Choosing moments to bound the energy of a six-site piece of the triangular lattice in the attractive Hubbard model

The sites, with one orbital each, lie on a triangular grid:

   1   2
 3   4   5
   6

The nine nearest-neighbour bonds are 1–2, 3–4–5, 1–3, 1–4, 2–4, 2–5, 3–6 and 4–6. The Hamiltonian is H = −t Σ hᵢⱼ + U Σ nᵢ↑nᵢ↓, where hᵢⱼ = Σσ (c†ᵢσ cⱼσ + h.c.) hops along a bond. Here t = 1 and U = −4, so energies are in units of t.

E₀ is the lowest energy of this finite lattice model with four electrons. Which of nine families of constraints raise a lower bound on it most?

Bounds are rounded outwards (lower ones down, upper ones up), and in the table of candidates, shares between 1.5% and 2% are rounded down. Unless stated otherwise, gaps and percentages come from the printed numbers.

The one-electron levels are −3.223, −1, −0.112, 1, 1.527 and 1.809, so four free electrons close a shell below a gap of 0.888, at a total of −8.45. With the interaction, the best determinant found gives E₀ ≤ −11.6836, and a numerical eigenvector of spin 0 over 225 determinants gives E₀ ≤ −12.5333. Their difference, 0.8497, serves as the correlation energy.

A ground state makes the matrix ⟨A†B⟩ positive semidefinite for A, B in any list of operators, and has ⟨A†(Σnᵢ − 4)⟩ = 0, so the least ⟨H⟩ under these conditions is a lower bound. The first list has 1, cᵢσ, nᵢ, nᵢ↑nᵢ↓, cᵢ↑cᵢ↓, the spins Sᵢ and their adjoints. Averaging over spin rotations and the symmetry (2↔3, 5↔6) leaves 69 unknown moments, and the bound is −16.4455, which up to rounding is the free value plus U for two pairs. No state has the optimal moments found. They make site 4 empty, single and double with probabilities p₀ = 0.680, p₁ = 0.000 and p₂ = 0.320, for which Cauchy–Schwarz limits √(⟨h₁₄⟩² + ⟨h₂₄⟩² + ⟨h₃₄⟩² + ⟨h₄₅⟩² + ⟨h₄₆⟩²) to √(8p₁)(√p₀ + √p₂) = 0.00, yet they have √(0.960² + 0.906² + 0.906² + 0.679² + 0.679²) = 1.87.

At site 1 the equations of motion are
  [c₁↑, H] = −c₂↑ − c₃↑ − c₄↑ − 4n₁↓c₁↑,
  [n₁↓c₁↑, H] = −4n₁↓c₁↑ − (n₁↓c₂↑ − S⁻₁c₂↓ + c†₂↓c₁↑c₁↓) − (n₁↓c₃↑ − S⁻₁c₃↓ + c†₃↓c₁↑c₁↓) − (n₁↓c₄↑ − S⁻₁c₄↓ + c†₄↓c₁↑c₁↓).
They suggest some of these nine candidates, each taken together with adjoints, spin-rotated images and i ↔ j:
- Hubbard operators: nᵢ↓cᵢ↑ on the 6 sites
- bond hops: c†ᵢσ cⱼσ′ on the 9 bonds
- charge-dressed electrons: nᵢcⱼ↑ on the 9 bonds
- pair-dressed holes: c†ⱼ↓cᵢ↑cᵢ↓ on the 9 bonds
- exchange operators: Sᵢ·Sⱼ on the 9 bonds
- assisted hops: Σσ (nᵢ,−σ − ½)c†ᵢσ cⱼσ on the 9 bonds
- distant pair dressings: c†ₖ↓cᵢ↑cᵢ↓ on the 6 pairs i, k two bonds apart
- two-site density matrices: ρ ⪰ 0 on the 9 bonds
- three-site density matrices: ρ ⪰ 0 on the 13 connected triples

Each round tries every candidate left. The table gives the share of the remaining gap that it closes, and the best is kept. A row ends when its family is kept. We stop after six rounds. Figures for sets whose bounds aren't printed use unrounded values.

candidate | round 1 | round 2 | round 3 | round 4 | round 5 | round 6
Hubbard operators | 89%
bond hops | 86% | 13% | 58% | 17% | 1% | 2%
charge-dressed electrons | 18% | 43% | 69%
pair-dressed holes | 0% | 27% | 54% | 63%
exchange operators | 0% | 0% | 1% | 7% | 1% | 3%
assisted hops | 69% | 1.5% | 26% | 5% | 0.1% | 0%
distant pair dressings | 0% | 23% | 27% | 29% | 22%
two-site density matrices | 58% | 1% | 0% | 0% | 0% | 0%
three-site density matrices | 86% | 48%

round | added | moments | largest block | seconds for the kept set | E₀ ≥ | gap/correlation energy
1 | Hubbard operators | 94 | 8 | 0.02 | −12.9601 | 50%
2 | three-site density matrices | 560 | 8 | 0.3 | −12.7563 | 26%
3 | charge-dressed electrons | 601 | 17 | 0.3 | −12.6020 | 8.1%
4 | pair-dressed holes | 699 | 27 | 0.5 | −12.5587 | 3.0%
5 | distant pair dressings | 836 | 33 | 0.6 | −12.5531 | 2.3%
6 | exchange operators | 850 | 33 | 0.6 | −12.5526 | 2.3%

The pair-dressed holes work together with the Hubbard operators: they raise the bound by under 0.001 in round 1, but by 0.114 in round 2. Once the Hubbard operators are in, the gain from bond hops falls from 3.370 to 0.057. Leaving one family out of the final set multiplies its gap by 6.5 (Hubbard operators), 2.2 (three-site density matrices), 4.1 (charge-dressed electrons), 2.4 (pair-dressed holes), 1.31 (distant pair dressings) and 1.03 (exchange operators).

Here are some uncertified moments of the optima found, beside the symmetry-averaged trial state's. Spin correlations are left out where the energy needn't fix them yet.

moment | round 1 | round 2 | round 6 | trial state
⟨n₁⟩ | 0.477 | 0.455 | 0.339 | 0.321
⟨n₂⟩ | 0.826 | 0.808 | 0.878 | 0.890
⟨n₄⟩ | 0.663 | 0.616 | 0.611 | 0.613
⟨n₅⟩ | 0.605 | 0.656 | 0.647 | 0.643
⟨n₁↑n₁↓⟩ | 0.151 | 0.137 | 0.081 | 0.073
⟨n₂↑n₂↓⟩ | 0.314 | 0.292 | 0.315 | 0.319
⟨n₄↑n₄↓⟩ | 0.186 | 0.162 | 0.158 | 0.158
⟨n₅↑n₅↓⟩ | 0.223 | 0.244 | 0.231 | 0.228
⟨h₁₂⟩ | 0.707 | 0.685 | 0.625 | 0.612
⟨h₁₄⟩ | 0.786 | 0.745 | 0.753 | 0.750
⟨h₂₄⟩ | 0.819 | 0.838 | 0.841 | 0.847
⟨h₂₅⟩ | 1.025 | 1.056 | 1.138 | 1.153
⟨h₄₅⟩ | 0.711 | 0.685 | 0.635 | 0.632
⟨S₁·S₂⟩ | – | −0.039 | −0.035 | −0.033
⟨S₁·S₄⟩ | – | −0.045 | −0.044 | −0.044
⟨S₂·S₄⟩ | – | −0.049 | −0.053 | −0.054
⟨S₂·S₅⟩ | – | −0.076 | −0.081 | −0.082

The mean occupations per one-electron orbital, each rounded on its own, are:

level | round 1 | round 2 | round 6 | trial state
−3.223 | 1.928 | 1.900 | 1.873 | 1.871
−1.000 | 1.390 | 1.440 | 1.590 | 1.609
−0.112 | 0.403 | 0.407 | 0.222 | 0.195
1.000 | 0.167 | 0.127 | 0.161 | 0.166
1.527 | 0.101 | 0.062 | 0.084 | 0.085
1.809 | 0.011 | 0.063 | 0.071 | 0.072

With the multipliers checked in interval arithmetic, the families kept give −12.5526 ≤ E₀ ≤ −12.5333. For other values of U, here is the bracket with the first list and Hubbard operators, and the share of it that one more family closes.

U | −8 | −2 | 1 | 2 | 4 | 8 | 16
E₀ ≤ | −18.673 | −10.171 | −7.816 | −7.317 | −6.607 | −5.833 | −5.205
E₀ ≥ | −19.231 | −10.362 | −7.879 | −7.527 | −7.122 | −6.698 | −6.336
bond hops | 6% | 28% | 39% | 36% | 32% | 27% | 23%
charge-dressed electrons | 51% | 45% | 54% | 47% | 40% | 37% | 39%
pair-dressed holes | 26% | 31% | 39% | 33% | 26% | 19% | 13%
exchange operators | 0% | 0% | 0% | 0% | 0% | 0% | 0%
assisted hops | 5% | 1% | 3% | 5% | 12% | 21% | 29%
distant pair dressings | 14% | 30% | 26% | 24% | 21% | 15% | 9%
two-site density matrices | 4% | 1% | 4% | 3% | 6% | 9% | 12%
three-site density matrices | 53% | 53% | 66% | 64% | 60% | 62% | 66%